Bounds on the charge gap of a C₁₂H₁₀ hydrocarbon with two pentagons in the Pariser–Parr–Pople model

The molecule is C₁₂H₁₀, with the SMILES C=CC1=CC=C2C=CC(C=C)=C12. Its 12 carbons, numbered in that order, have one π orbital each, and the 13 bonds are 1–2–…–11, 3–12, 6–12 and 9–12. The Hamiltonian is H = −Σ tᵢⱼhᵢⱼ + U Σ nᵢ↑nᵢ↓ + Σ Vᵢⱼ(nᵢ − 1)(nⱼ − 1), where hᵢⱼ = Σσ (c†ᵢσ cⱼσ + h.c.) hops along a bond. The hopping tᵢⱼ is 2.6 eV on 1–2 and 10–11, 2.2 eV on 2–3, 6–12 and 9–10, and 2.4 eV on the other bonds, with U = 11.26 eV. The geometry is idealized as flat, with bonds of 1.4 Å, regular rings, radial bonds from the rings and 120° angles in the chains; 1–2–3–12 and 12–9–10–11 are trans. The last sum has each pair of atoms once. At r Å apart, Vᵢⱼ is Ohno's form U/√(1 + (Ur/14.4)²) rounded to 0.01 eV, which at the shortest distances gives 7.59 eV at 1.40 Å, 5.54 eV at 2.265 Å and 5.25 eV at 2.425 Å.

E(N) is the lowest energy of this finite lattice model with N π electrons and any spin. We bound Δ = E(13) + E(11) − 2E(12), the model's ionization energy less its electron affinity.

Bounds are rounded outwards (lower ones down, upper ones up). Differences and percentages come from the printed numbers.

The Hückel levels are −5.7915, −4.1037, −3.4382, −2.5060, −1.7731, −1.0196, 0, 2.3565, 2.5060, 4.1037, 4.5292 and 5.1368 eV, so 12 free electrons close a shell below a gap of 1.0196 eV. Atom by atom, the frontier orbitals are (0.13, 0.05, −0.13, −0.51, −0.09, 0.47, −0.09, −0.51, −0.13, 0.05, 0.13, 0.41) at −1.0196 eV and (0.36, 0, −0.43, 0, 0.43, 0, −0.43, 0, 0.43, 0, −0.36, 0) at 0 eV. The interaction alone is least for occupations such as 111111111110, 111111111111 and 211111111111, with 11, 12 and 13 electrons.

energy | N = 11 | N = 12 | N = 13 | second difference
free electrons | −36.2446 | −37.2642 | −37.2642 | 1.0196
least interaction energy | 0 | 0 | 11.26 | 11.26
best determinant found (upper bounds) | −27.075 | −24.642 | −16.788 | 5.421
Lanczos vector (upper bounds) | −28.717 | −26.404 | −18.254 | 5.837

The Lanczos vectors have spins 1/2, 0 and 1/2. To prove Δ > 0, lower bounds on E(11) and E(13) must add up to more than 2×(−26.404) = −52.808 eV. For each N we minimize ⟨H⟩ over moments for which ⟨A†B⟩ is a positive semidefinite matrix and ⟨A†(Σnᵢ − N)⟩ = 0, averaging over the symmetry (1↔11, 2↔10, 3↔9, 4↔8, 5↔7), and verify the dual solution in interval arithmetic. For N = 11 and 13 every multiplet has a member with total Sᶻ = ½, so that is fixed too. Rung 0 draws A and B from 1, cᵢσ, nᵢ, nᵢ↑nᵢ↓, cᵢ↑cᵢ↓ and the spins Sᵢ, and each later rung adds a family, all together with adjoints, spin-rotated images and i ↔ j.

rung | added | most moments | seconds | E(11) ≥ | E(12) ≥ | E(13) ≥ | Δ ≥ | Δ ≤
0 | – | 474 | 0.8 | −38.182 | −36.646 | −27.693 | −13.067 | 26.321
1 | nᵢ↓cᵢ↑ on the 12 atoms | 680 | 1.2 | −33.909 | −31.526 | −23.218 | −4.319 | 16.081
2 | c†ᵢσ cⱼσ′ and cᵢσ cⱼσ′ on the 13 bonds | 1966 | 18 | −31.222 | −29.018 | −20.377 | 1.209 | 11.065
3 | Sᶻᵢcⱼ↑ + S⁻ᵢcⱼ↓ on the 13 bonds | 2738 | 37 | −30.614 | −28.328 | −19.902 | 2.292 | 9.685
4 | nᵢcⱼ↑ on the 13 bonds | 4024 | 76 | −30.113 | −27.934 | −19.445 | 3.250 | 8.897

Rung 2 is the first to prove Δ > 0. By the last, 12 electrons are favoured over both 11 and 13 for every chemical potential between −26.404 + 30.113 = 3.709 and −19.445 + 26.404 = 6.959 eV. From rung 2 on, the interaction provably widens the free gap of 1.0196 eV. The last brackets on the three energies are 1.396, 1.530 and 1.191 eV wide, which makes that on Δ 5.647 eV wide, or 97% of the trial states' |Δ|.

Rung 3 gives these bounds when it is told less about the sector.

rung 3 with | E(11) ≥ | E(12) ≥ | E(13) ≥ | Δ ≥ | Δ ≤
no condition on Sᶻ | −30.752 | −28.328 | −20.139 | 1.917 | 9.685
only ⟨Σnᵢ⟩ = N | −30.752 | −28.328 | −20.140 | 1.916 | 9.685

These are some of the last rung's uncertified moments, with the symmetry-averaged trial states' in brackets.

moment | N = 11 | N = 12 | N = 13
⟨n₁⟩ | 0.829 (0.827) | 0.986 (0.964) | 1.151 (1.133)
⟨n₂⟩ | 1.008 (1.042) | 0.996 (1.004) | 0.978 (0.956)
⟨n₃⟩ | 0.879 (0.825) | 0.960 (0.861) | 1.079 (1.043)
⟨n₄⟩ | 0.921 (0.936) | 1.041 (1.155) | 1.118 (1.168)
⟨n₅⟩ | 0.869 (0.851) | 0.963 (0.857) | 1.091 (1.046)
⟨n₆⟩ | 0.976 (0.985) | 1.048 (1.158) | 1.088 (1.160)
⟨n₁₂⟩ | 1.010 (1.055) | 1.060 (1.159) | 1.079 (1.147)
Σ⟨nᵢ↑nᵢ↓⟩ | 1.746 (1.893) | 2.150 (2.375) | 2.781 (2.893)